Stretching zero-point energy of (fluoromethyl)silane

Consider the 7 bonds of (fluoromethyl)silane (SMILES FC[SiH3]), leaving out all other motion: 1 is C–F (1.391 Å, a = 1.98 Å⁻¹); 2 is C–Si (1.908 Å, a = 1.49 Å⁻¹); 3 and 4 are C–H (1.106 Å, a = 1.96 Å⁻¹); 5 and 6 are Si–H (1.490 Å, a = 1.46 Å⁻¹); 7 is Si–H (1.494 Å, a = 1.46 Å⁻¹). With Δrᵢ a bond's extension and aᵢ its Morse parameter, let xᵢ = aᵢΔrᵢ ∈ ℝ, pᵢ = −i∂/∂xᵢ and yᵢ = 1 − exp(−xᵢ). Wilson's kinetic matrix and B3LYP/def2-SVP force constants, rounded and without couplings under 0.4%, give symmetric matrices g and f. In cm⁻¹, H = p·gp + y·fy, with

p·gp = 8.99p₁² + 4.46p₂² + 69.7(p₃² + p₄²) + 36.9(p₅² + p₆² + p₇²) − 2.8p₁p₂ − 3.5(p₁p₃ + p₁p₄) − 3(p₂p₃ + p₂p₄) − 0.88(p₂p₅ + p₂p₆) − 0.85(p₂p₇ + p₅p₆) − 3.2p₃p₄ − 0.86(p₅p₇ + p₆p₇),
y·fy = 35800y₁² + 30400y₂² + 33600(y₃² + y₄²) + 34100(y₅² + y₆²) + 33500y₇² + 4600y₁y₂ + 2900(y₁y₃ + y₁y₄) + 460(y₁y₅ + y₁y₆) + 310y₁y₇ + 650(y₂y₃ + y₂y₄ + y₂y₇) + 610(y₂y₅ + y₂y₆ + y₅y₇ + y₆y₇) + 500y₃y₄ + 620y₅y₆.

Bound its lowest eigenvalue E. All claims are about this model, not about experiment.

Bounds, including any figure marked "at least", are rounded outwards (lower ones down, upper ones up); within lower bounds, ε and d·η/2 are rounded up, and the bonds' energies down. The percentages below come from the printed numbers.

Uncoupled, each bond would be a Morse oscillator with energy √(gᵢᵢfᵢᵢ) − gᵢᵢ/4, in all 565.064 + 367.102 + 2·1512.908 + 2·1112.510 + 1102.598 = 7285.600. Since |2gᵢⱼpᵢpⱼ| ≤ ε(gᵢᵢpᵢ² + gⱼⱼpⱼ²) for ε = |gᵢⱼ|/√(gᵢᵢgⱼⱼ), and likewise for f, paying for the cross terms leaves the shares (0.638, 0.502, 0.821, 0.821, 0.941, 0.941, 0.942) of the gᵢᵢ and (0.827, 0.877, 0.939, 0.939, 0.963, 0.963, 0.964) of the fᵢᵢ. So E ≥ 410.64 + 243.75 + 2·1329.35 + 2·1059.13 + 1050.8 = 6482.15, and with one quantum in bond 2 the next level is at least 6966.31.

Completing a square with any vector field F(x) gives p·gp ≥ div F − F·g⁻¹F. Take F = N(y − η) for a matrix N with diagonal d, so that div F = Σdᵢ(1 − yᵢ), and put η = f⁻¹d/2. What remains is a quadratic form, and

E ≥ tr N − d·η/2 whenever f − Nᵀg⁻¹N ⪰ 0.

For N = diag(488, 243.4, 1454.2, 1454.2, 1107.9, 1107.9, 1097.9) that matrix has the pivots 7460, 15200, 2120, 957, 606, 459, 8.91, and E ≥ 6953.5 − 58.80. The choice N = √(gf) makes the matrix vanish. Its trace is half the sum of the harmonic frequencies 704.8, 1132.2, 2222.2, 2241.3, 2246.1, 3032.4, 3084.1, which before their rounding is at least 7331.549. It has d = (559.48, 359.05, 1529.14, 1529.14, 1121.55, 1121.55, 1111.64) and η = (0.00544, 0.00452, 0.0223, 0.0223, 0.0161, 0.0161, 0.0162), whose unrounded values give d·η/2 ≤ 63.501.

From above, take the product of exp(−bᵢ(1 − mᵢ)xᵢ + bᵢyᵢ), with b = (63.1, 82.56, 21.96, 21.96, 30.4, 30.4, 30.13) and means ⟨y⟩ = m = (0.00554, 0.00466, 0.0223, 0.0223, 0.0161, 0.0161, 0.0162). Its energy is 3612.39 (kinetic) + 3611.86 (variances) + 63.60 (m·fm). Ritz's method multiplies it by polynomials in y. Each distance below is to the best opposite bound, 7268.048 or 7268.113, relative to the anharmonic correction 63.501.

method | bound | distance | time
N diagonal | ≥ 6894.70 | 588% | 30 ms
N on bonds that meet (31 entries) | ≥ 7264.8 | 5.2% | 40 ms
N full (49 entries) | ≥ 7268.048 | 0.10% | 20 ms
degree 0 (1 function) | ≤ 7287.9 | 31% | 50 ms
degree 2 (36 functions) | ≤ 7268.66 | 0.96% | 50 ms
degree 4 (330 functions) | ≤ 7268.128 | 0.13% | 70 ms
degree 6 (1716 functions) | ≤ 7268.113 | 0.10% | 100 ms

Temple's inequality cannot start, since 6966.31 is 302 below the trial energy. So 7268.048 ≤ E ≤ 7268.113 for (fluoromethyl)silane, and the uncoupled value is too high by at least 17.

Forcing some entries of N to zero, and maximizing its trace again, shows what the 5 kinds of pair with the largest |NᵢⱼNⱼᵢ| are worth; the loss is the fall in the lower bound. Couplings are relative to the geometric mean of the diagonal, and the correlation of the y's is the Ritz state's.

pairs | bonds | in g | in f | correlation | loss
(1,2) | C–F, C–Si | −0.221 | 0.070 | −0.146 | 76
(2,3) (2,4) | C–Si, C–H | −0.085 | 0.010 | −0.037 | 83
(1,3) (1,4) | C–F, C–H | −0.070 | 0.042 | −0.050 | 38
(3,4) | C–H, C–H | −0.023 | 0.007 | −0.014 | 24
(2,5) (2,6) | C–Si, Si–H | −0.034 | 0.009 | −0.019 | 17

For other masses, recalculate the full N, and the Ritz value at degree 6 with b and m adapted to the new g. A deuteron on bond 3 makes g₃₃ = 37.6 and 6867.154 ≤ E ≤ 6867.227. A deuteron on bond 5 makes g₅₅ = 19.09 and 6957.257 ≤ E ≤ 6957.322. A deuteron on bond 7 makes g₇₇ = 19.09 and 6960.051 ≤ E ≤ 6960.116. In this model deuterium therefore prefers bond 3 (C–H), by at least 90 cm⁻¹.

Gaps and ratios use the printed bounds unless stated. Intermediate decimals and uncertified values are each rounded from full precision. The final lower bound is that of the full N, kept to eight decimals.